An acceptor in a cubic valence band

The Luttinger parameters are γ₁ = 1, γ₂ = 0.05 and γ₃ = 0.3. With spin-3/2 matrices J, in effective atomic units, H = 0.5625p² − 0.05Σ_a p_a²J_a² − 0.3Σ_(a<b) p_ap_b(J_aJ_b + J_bJ_a) − 1/r. Enclose E, the lowest level with F_z = L_z + J_z ≡ 1/2 mod 4 and odd parity, in the 3D continuum.

Bounds, including intermediate ones, are rounded outwards (lower ones down, upper ones up). Gaps and percentages come from the printed numbers.

The bands' inverse masses are 0.9 and 1.1 along [001], and 0.4 and 1.6 along [111]. The kinetic energy is ½p·Gp for a 12×12 matrix G, whose symmetric choice has eigenvalues 0.08902 (×4), 1.011 (×4), 1.8 (×2) and 2 (×2). The momenta commute, so −0.48iε_abc J_c + 0.33iε_abc J_c³ can be added to G_ab for free, which makes them 0.3957 (×4), 0.4080 (×4), 1.90125 (×2) and 2.49125 (×2).

The kinetic energy is at least 0.1975p², and the sector's lowest Coulomb level has n = 2, so E ≥ −1/(2·0.395·2²) ≥ −0.3165. From above, the trial function r e^(−λr) with nℓ, m, spin = 2p, 1, −1/2 has ⟨H⟩ = 0.49λ² − 0.5λ, and λ = 0.51 gives E ≤ −0.1275.

To prove E ≥ ε, show that H − ε has no negative eigenvalue. For a share t of the kinetic energy, write H − ε = [t(p² + λ²)/2 − 1/r] + W. The bracket is diagonal in the Sturmians, which are Coulomb functions with the common exponent λ and ⟨1/r⟩ = 1. Its entries are tλn − 1, with n = radial nodes + ℓ + 1, so only the first few are negative. W is a sum of squares ‖Xψ‖². Projecting each Xψ on a few Sturmians can only lower it, and leaves a finite matrix (Bazley–Fox).

Now every square is projected on n ≤ N + 1 and ℓ ≤ max ℓ + 1. The upper bound is Rayleigh–Ritz's on n ≤ N, with its own λ, and both are checked in interval arithmetic.
N | max ℓ | functions | λ | t | lower | upper | gap/binding | seconds, given λ
2 | 1 | 3 | 1.1 | 0.39 | −0.245 | −0.196 | 0.22 | 0.1
3 | 2 | 6 | 1.1 | 0.39 | −0.241 | −0.196 | 0.20 | 0.09
4 | 3 | 16 | 1.1 | 0.37 | −0.2285 | −0.2226 | 0.026 | 0.09
6 | 5 | 47 | 1.5 | 0.2 | −0.22586 | −0.22506 | 0.0035 | 0.1
8 | 6 | 89 | 1.5 | 0.2 | −0.22564 | −0.22528 | 0.0016 | 0.2
11 | 7 | 212 | 1.5 | 0.2 | −0.225504 | −0.225462 | 1.9e-4 | 0.3
15 | 8 | 356 | 2 | 0.11 | −0.2254854 | −0.225467 | 8.2e-5 | 0.6
19 | 9 | 690 | 2 | 0.11 | −0.2254784 | −0.2254768 | 7.1e-6 | 2
The binding energy obeys 0.2254768 ≤ −E ≤ 0.2254784, and relative gaps use its lower end. The earlier lower bound falls short of the best upper one by 40% (G's least eigenvalue).

At N = 11 and ε = −0.225504, W = ½p·(G − 0.2)p + 0.000504.

Keeping only the lowest angular momenta, at N = 11 and the same λ, with t searched afresh:
max ℓ | its weight in ψ at N = 19 (uncertified) | lower | upper
1 | 0.9411 | −0.249 | −0.196
3 | 0.0551 | −0.2268 | −0.2233
5 | 0.0036 | −0.22559 | −0.22532

The best Ritz function's moments (uncertified), with the first trial's in brackets, are ⟨1/r⟩ ≈ 0.451 (0.255), ⟨r⟩ ≈ 2.81 (4.90), ⟨p²⟩ ≈ 0.876 (0.260), ⟨J_z⟩ ≈ 0.747 (−0.500) and ⟨J_z²⟩ ≈ 1.24 (0.250).

Other levels, bounded the same way:
sector | level | lower | upper | level − E ≥ | ≤
F_z ≡ 3/2 mod 4, even | 1 | −0.63318 | −0.63280 | −0.40771 | −0.40732
F_z ≡ 1/2 mod 4, even | 1 | −0.63318 | −0.63280 | −0.40771 | −0.40732
F_z ≡ 3/2 mod 4, odd | 1 | −0.22549 | −0.22546 | −0.00002 | 0.00002

Varying a factor on γ₂ and γ₃:
factor | binding at least | at most
0.3 | 0.14163 | 0.14164
0.6 | 0.16648 | 0.16649
0.9 | 0.20632 | 0.20634
1 | 0.22547 | 0.22548